Kerr modes with pair creation on an infinite three-leg ladder

The a are boson annihilation operators, with no limit on the numbers n = a†a. H is the sum of h over all shifts of the site numbers by multiples of 3. Enclose the ground-state energy per cell, e₀, for
  (a) h = −2a₁†a₁ − 8a₂†a₂ − 2a₃†a₃ + a₁†²a₁² + 2a₂†²a₂² + a₃†²a₃² − (4a₁a₂ + a₁a₄ + 4a₁² + 4a₂a₃ + a₂a₅ + 2a₂² + a₃a₆ + 4a₃² + h.c.)
  (b) h = −8a₁†a₁ − 4a₂†a₂ − 8a₃†a₃ + a₁†²a₁² + 3a₂†²a₂² + a₃†²a₃² − (6a₁a₂ + 6a₁a₄ + 3a₁² + 6a₂a₃ + a₂a₅ + 3a₂² + 6a₃a₆ + 3a₃² + h.c.)
  (c) h = 6a₁†a₁ + 6a₂†a₂ + 6a₃†a₃ + a₁†²a₁² + a₂†²a₂² + a₃†²a₃² − (6a₁a₂ + a₁a₄ + 4a₁² + a₂a₃ + 6a₂a₅ + 4a₂² + a₃a₆ + 8a₃² + h.c.)
  (d) h = −4a₁†a₁ − 8a₂†a₂ − 4a₃†a₃ + 3a₁†²a₁² + a₂†²a₂² + 3a₃†²a₃² − (3a₁a₂ + 3a₁a₄ + 6a₁² + 3a₂a₃ + 3a₂a₅ + 3a₃a₆ + 6a₃² + h.c.)

Bounds are rounded outwards (lower ones down, upper ones up). Percentages come from the rounded numbers as printed.

(a) With |A|² = A†A, put each term that changes the n's into a square:
  4|a₁ − a₂†|² = 4 + 4a₁†a₁ + 4a₂†a₂ − (4a₁a₂ + h.c.)
  |a₁ − a₄†|² = 1 + a₁†a₁ + a₄†a₄ − (a₁a₄ + h.c.)
  (1/3)|4a₂ − 3a₃†|² = 3 + (16/3)a₂†a₂ + 3a₃†a₃ − (4a₂a₃ + h.c.)
  |a₂ − a₅†|² = 1 + a₂†a₂ + a₅†a₅ − (a₂a₅ + h.c.)
  |a₃ − a₆†|² = 1 + a₃†a₃ + a₆†a₆ − (a₃a₆ + h.c.)
  (1/2)|−8 + a₁²|² = 32 + (1/2)a₁†²a₁² − (4a₁² + h.c.)
  (1/3)|−6 + a₂²|² = 12 + (1/3)a₂†²a₂² − (2a₂² + h.c.)
  (1/2)|−8 + a₃²|² = 32 + (1/2)a₃†²a₃² − (4a₃² + h.c.)
Since a†²a² = n(n − 1), what is left, up to shifts, is −86 and a function of each whole number n:
  (1/2)n₁(n₁ − 1) − 8n₁ ≥ −36, at n₁ = 8
  (5/3)n₂(n₂ − 1) − (58/3)n₂ ≥ −66, at n₂ = 6
  (1/2)n₃(n₃ − 1) − 7n₃ ≥ −28, at n₃ = 7
The squares are nonnegative, so adding all this gives e₀ ≥ −216.

For an upper bound, take coherent states with α = (2.8, 2.4, 2.8) in every cell, which replace each a and a† by its α. Then ⟨h⟩ = −2·7.84 − 8·5.76 − 2·7.84 + 61.4656 + 2·33.1776 + 61.4656 − 8·6.72 − 2·7.84 − 8·7.84 − 8·6.72 − 2·5.76 − 4·5.76 − 2·7.84 − 8·7.84 = −187.0336.

Hence −216 ≤ e₀ ≤ −187.0336, a gap of 15% of the trial energy's depth below the vacuum (at 0).

(b) Take
  |2a₁ − 3a₂†|² = 9 + 4a₁†a₁ + 9a₂†a₂ − (6a₁a₂ + h.c.)
  6|a₁ − a₄†|² = 6 + 6a₁†a₁ + 6a₄†a₄ − (6a₁a₄ + h.c.)
  |3a₂ − 2a₃†|² = 4 + 9a₂†a₂ + 4a₃†a₃ − (6a₂a₃ + h.c.)
  |a₂ − a₅†|² = 1 + a₂†a₂ + a₅†a₅ − (a₂a₅ + h.c.)
  6|a₃ − a₆†|² = 6 + 6a₃†a₃ + 6a₆†a₆ − (6a₃a₆ + h.c.)
  (1/4)|−12 + a₁²|² = 36 + (1/4)a₁†²a₁² − (3a₁² + h.c.)
  (3/5)|−5 + a₂²|² = 15 + (3/5)a₂†²a₂² − (3a₂² + h.c.)
  (1/4)|−12 + a₃²|² = 36 + (1/4)a₃†²a₃² − (3a₃² + h.c.)
What is left, up to shifts, is −113 and
  (3/4)n₁(n₁ − 1) − 24n₁ ≥ −204, at n₁ = 16
  (12/5)n₂(n₂ − 1) − 24n₂ ≥ −72, at n₂ = 5
  (3/4)n₃(n₃ − 1) − 24n₃ ≥ −204, at n₃ = 16
So e₀ ≥ −593.

For an upper bound, take coherent states with α = (4, 2.5, 4) in every cell. Then ⟨h⟩ = −8·16 − 4·6.25 − 8·16 + 256 + 3·39.0625 + 256 − 12·10 − 12·16 − 6·16 − 12·10 − 2·6.25 − 6·6.25 − 12·16 − 6·16 = −517.8125.

Hence −593 ≤ e₀ ≤ −517.8125, a gap of 15% of the trial energy's depth below the vacuum (at 0).

(c) Take
  (1/2)|4a₁ − 3a₂†|² = 9/2 + 8a₁†a₁ + (9/2)a₂†a₂ − (6a₁a₂ + h.c.)
  |a₁ − a₄†|² = 1 + a₁†a₁ + a₄†a₄ − (a₁a₄ + h.c.)
  (1/3)|a₂ − 3a₃†|² = 3 + (1/3)a₂†a₂ + 3a₃†a₃ − (a₂a₃ + h.c.)
  6|a₂ − a₅†|² = 6 + 6a₂†a₂ + 6a₅†a₅ − (6a₂a₅ + h.c.)
  (1/2)|2a₃ − a₆†|² = 1/2 + 2a₃†a₃ + (1/2)a₆†a₆ − (a₃a₆ + h.c.)
  (2/3)|−6 + a₁²|² = 24 + (2/3)a₁†²a₁² − (4a₁² + h.c.)
  (4/9)|−9 + a₂²|² = 36 + (4/9)a₂†²a₂² − (4a₂² + h.c.)
  |−8 + a₃²|² = 64 + a₃†²a₃² − (8a₃² + h.c.)
What is left, up to shifts, is −139 and
  (1/3)n₁(n₁ − 1) − 4n₁ ≥ −14, at n₁ = 6
  (5/9)n₂(n₂ − 1) − (65/6)n₂ ≥ −175/3, at n₂ = 10
  (1/2)n₃ ≥ 0, at n₃ = 0
So e₀ ≥ −634/3 ≥ −211.3334.

For an upper bound, take coherent states with α = (2.5, 3, 2.5) in every cell. Then ⟨h⟩ = 6·6.25 + 6·9 + 6·6.25 + 39.0625 + 81 + 39.0625 − 12·7.5 − 2·6.25 − 8·6.25 − 2·7.5 − 12·9 − 8·9 − 2·6.25 − 16·6.25 = −171.875.

Hence −211.3334 ≤ e₀ ≤ −171.875, a gap of 23% of the trial energy's depth below the vacuum (at 0).

(d) Take
  (1/2)|3a₁ − 2a₂†|² = 2 + (9/2)a₁†a₁ + 2a₂†a₂ − (3a₁a₂ + h.c.)
  3|a₁ − a₄†|² = 3 + 3a₁†a₁ + 3a₄†a₄ − (3a₁a₄ + h.c.)
  (1/4)|3a₂ − 4a₃†|² = 4 + (9/4)a₂†a₂ + 4a₃†a₃ − (3a₂a₃ + h.c.)
  3|a₂ − a₅†|² = 3 + 3a₂†a₂ + 3a₅†a₅ − (3a₂a₅ + h.c.)
  3|a₃ − a₆†|² = 3 + 3a₃†a₃ + 3a₆†a₆ − (3a₃a₆ + h.c.)
  (3/2)|−4 + a₁²|² = 24 + (3/2)a₁†²a₁² − (6a₁² + h.c.)
  (3/2)|−4 + a₃²|² = 24 + (3/2)a₃†²a₃² − (6a₃² + h.c.)
What is left, up to shifts, is −63 and
  (3/2)n₁(n₁ − 1) − (29/2)n₁ ≥ −85/2, at n₁ = 5
  n₂(n₂ − 1) − (73/4)n₂ ≥ −185/2, at n₂ = 10
  (3/2)n₃(n₃ − 1) − 14n₃ ≥ −40, at n₃ = 5
So e₀ ≥ −238.

For an upper bound, take coherent states with α = (2, 3, 2) in every cell. Then ⟨h⟩ = −4·4 − 8·9 − 4·4 + 3·16 + 81 + 3·16 − 6·6 − 6·4 − 12·4 − 6·6 − 6·9 − 6·4 − 12·4 = −197.

Hence −238 ≤ e₀ ≤ −197, a gap of 21% of the trial energy's depth below the vacuum (at 0).